Completing the square for a Hulthén potential with exponential terms

A particle in three dimensions has H = −∇² + V with V = −16/(e^r − 1) + 16e^(−r) (ħ²/2m = 1). E₀ is its lowest energy. Bound E₀ from below by factorizing H, and from above by a trial state.

Bounds are rounded outwards (lower ones down, upper ones up). Gaps, and the percentages by which bounds miss, come from the rounded numbers as printed.

The ground state has no node, so work among s states. On u = rψ, with u(0) = 0, H acts as −u″ + Vu. Put z = 1 − e^(−r) ∈ (0, 1), so that z′ = 1 − z and V = −16/z + 32 − 16z.

For real W(r), integrating ‖u′ + Wu‖² by parts gives H = A†A + U, with A = d/dr + W and U = V + W′ − W² (it is enough to treat u that vanish near r = 0). As A†A ≥ 0, E₀ ≥ inf U, and a number lies under U if the difference can be written with no negative term.

With W = a/z + b, U = −(a² + a)/z² + (−2ab + a − 16)/z + 32 − b² − 16z, and inf U is largest near a = −0.947 and b = 7.97. For W = 8 − 11/(12z),
  W′ = 11/(12z²) − 11/(12z) and W² = 121/(144z²) − 44/(3z) + 64
  U = 11/(144z²) − 9/(4z) − 32 − 16z
  z²(U + 51) = 11/144 − 9z/4 + 19z² − 16z³ = (z − 1/16)²(943/56 − 16z) + (9/56)(z − 37/144)² ≥ 0
so E₀ ≥ −51.

Upper bound. The mean energy of any trial state is at least E₀. The state u = z e^(−ar) has ⟨zⁿ⁺¹⟩/⟨zⁿ⟩ = (n + 3)/(2a + n + 3), and kinetic energy a(a + 1). So ⟨H⟩ = a(a + 1) − 16(a + 1) + 32 − 48/(2a + 3), which has a minimum near a = 7.35, and a = 15/2 gives E₀ ≤ 255/4 − 136 + 32 − 8/3 = −515/12 < −42.916.

So −51.000 ≤ E₀ ≤ −42.916, a gap of 19% of the binding energy. Numerically (uncertified) E₀ ≈ −42.9457. On the same scale the lower bound misses it by 19%, and the upper by 0.069%. In the numerical state, ⟨A†A⟩ makes up 6% of E₀ + 51 and ⟨U + 51⟩ the other 94%.